Anharmonic zero-point energy of silanethione

In dimensionless normal coordinates q ∈ ℝ⁶, without rotational and Coriolis terms, model silanethione (SMILES [SiH2]=S) by H = Σωᵢ(pᵢ² + qᵢ²)/2 + V₃ + V₄ + 2Σqᵢ⁶, with pᵢ = −i∂ᵢ. In cm⁻¹, ω₁ = 2231 (Si–H stretch), ω₂ = 2218 (Si–H stretch), ω₃ = 1013 (bend), ω₄ = 722 (S–Si stretch), ω₅ = 635 (bend) and ω₆ = 620 (bend), and

V₃ = −433q₁²q₂ + 31q₁²q₃ − 248q₁q₃q₆ − 146q₂³ + 65q₂q₃² + 184q₂q₅² + 175q₂q₆² − 19q₃³ − 44q₃q₅² + 16q₃q₆² − 30q₄³,
V₄ = 13q₁⁴ + 73q₁²q₂² − 36q₁²q₃² − 0.53q₁²q₄² − 58q₁²q₅² − 49q₁²q₆² + 156q₁q₂q₃q₆ + 12q₂⁴ − 29q₂²q₃² − 55q₂²q₅² − 51q₂²q₆² + 2.2q₃⁴ + 0.53q₃²q₄² + 6.1q₃²q₅² + 22q₃²q₆² + 1.5q₄⁴ + 9.5q₅⁴ + 15q₅²q₆² + 8.2q₆⁴.

These are the leading terms, rounded, of a fit to B3LYP/def2-TZVPP gradients, and the sextic wall is added by hand. Bound the lowest eigenvalue E. All claims are about this model, not about experiment.

Bounds, including any figure marked "at least", are rounded outwards (lower ones down, upper ones up), and the threshold for t is rounded up. Widths and percentages come from the printed numbers.

The wall is needed. Without it, the potential along q = t(0, 1, 1, 0, 0, 0) is 1615.5t² − 100t³ − 14.8t⁴, negative beyond t = 7.61, so a wave packet moved out there has arbitrarily low energy.

The harmonic ground state has energy 3719.5, plus ¾(13 + 12 + 2.2 + 1.5 + 9.5 + 8.2) + ¼(73 − 36 − 0.53 − 58 − 49 − 29 − 55 − 51 + 0.53 + 6.1 + 22 + 15) = −5.675 from V₄ and 22.5 from the wall. So E ≤ 3736.325. At second order, V₃'s mean slopes lower this by 223.5²/4436 + 27²/2026 + 45²/1444 = 13.02, and its three-quantum states by 16.98 (7.02 from q₁²q₂). The result, 3706.33, is no bound.

For polynomials Wᵢ(q), ‖(∂ᵢ + Wᵢ)ψ‖² ≥ 0 says that pᵢ² ≥ ∂ᵢWᵢ − Wᵢ². So E ≥ L if the potential plus Σωᵢ(∂ᵢWᵢ − Wᵢ²)/2 − L is a sum of squares. A semidefinite program finds W and Gram matrices of sizes 36, 26, 14 and 8, which are then made exact and checked. The slack is the distance from L to the best upper bound, 3706.49, relative to the 29.8 by which the harmonic state lies above that.

terms in Wᵢ | coefficients | L | slack | time
linear | 17 | 1852.4 | 6220% | 600 ms
linear, and qᵢ², qᵢ³ | 26 | 2913.3 | 2660% | 600 ms
any quadratic (without qᵢ³) | 62 | 2516.8 | 3990% | 700 ms
cubic in qᵢ and one other mode | 102 | 3604.7 | 342% | 700 ms
any cubic | 174 | 3693.2 | 45% | 1.2 s

Ritz's method gives E ≤ 3723.05 with up to 2 quanta (28 states), 3706.74 with up to 4 quanta (210 states), 3706.55 with up to 6 quanta (924 states) and 3706.49 with up to 10 quanta (8008 states).

The last certificate's largest terms are

W₁ ≈ 0.995q₁ − 0.127q₁q₂ − 0.052q₃q₆ + 0.024q₂q₃q₆
W₂ ≈ 0.993q₂ − 0.085 − 0.064q₂² − 0.063q₁²
W₃ ≈ 0.998q₃ − 0.072q₁q₆ + 0.035q₂q₃ + 0.033q₁q₂q₆
W₄ ≈ 1.006q₄ − 0.04 − 0.04q₄² + 0.009q₄³
W₅ ≈ 1.002q₅ + 0.125q₂q₅ − 0.051q₁²q₅ − 0.031q₃q₅
W₆ ≈ 0.981q₆ + 0.136q₂q₆ − 0.095q₁q₃ + 0.044q₁q₂q₃

To first order, −433q₁²q₂ calls for 2·(−433)/6680 = −0.13 as the coefficient of q₁q₂ in W₁; the optimum has −0.13. The dual program is a relaxation: it minimizes the energy over moments of q that obey just these inequalities. The next table gives the fall in L when one Wᵢ alone is kept linear, and uncertified moments for linear W / cubic W / the best Ritz state.

mode | loss | ⟨q⟩ | ⟨q²⟩ | ⟨q⁴⟩
1 (2231) | 180 | 0 | 0.970 / 0.519 / 0.512 | 10.14 / 0.78 / 0.78
2 (2218) | 240 | −0.249 / 0.101 / 0.099 | 1.100 / 0.531 / 0.523 | 12.88 / 0.81 / 0.83
3 (1013) | 11 | 0.043 / 0.026 / 0.025 | 1.394 / 0.505 / 0.498 | 20.89 / 0.78 / 0.74
4 (722) | 14 | 0.027 / 0.059 / 0.056 | 0.514 / 0.497 / 0.491 | 1.16 / 0.74 / 0.72
5 (635) | 5.0 | 0 | 1.218 / 0.505 / 0.496 | 16.03 / 0.78 / 0.72
6 (620) | 4.9 | 0 | 1.607 / 0.498 / 0.490 | 27.79 / 0.77 / 0.71

Of the first row's slack, the second row (one-mode terms) removes 57%, and the fourth (those and pairs of modes) 95%. For this model of silanethione, 3693.2 ≤ E ≤ 3706.49, a width of 0.36% of E. The harmonic value 3719.5 is too high by at least 13, and the second-order one is not excluded. With the wall raised from 2, the same methods give [3721, 3748] (width 27) at 6 and [3803, 3860] (width 57) at 20.

Gaps and ratios use the printed bounds unless stated. Intermediate decimals and uncertified values are each rounded from full precision, but the second-order result uses the printed terms. The final lower bound is the row 'any cubic', and needs its whole certificate, not just the terms printed.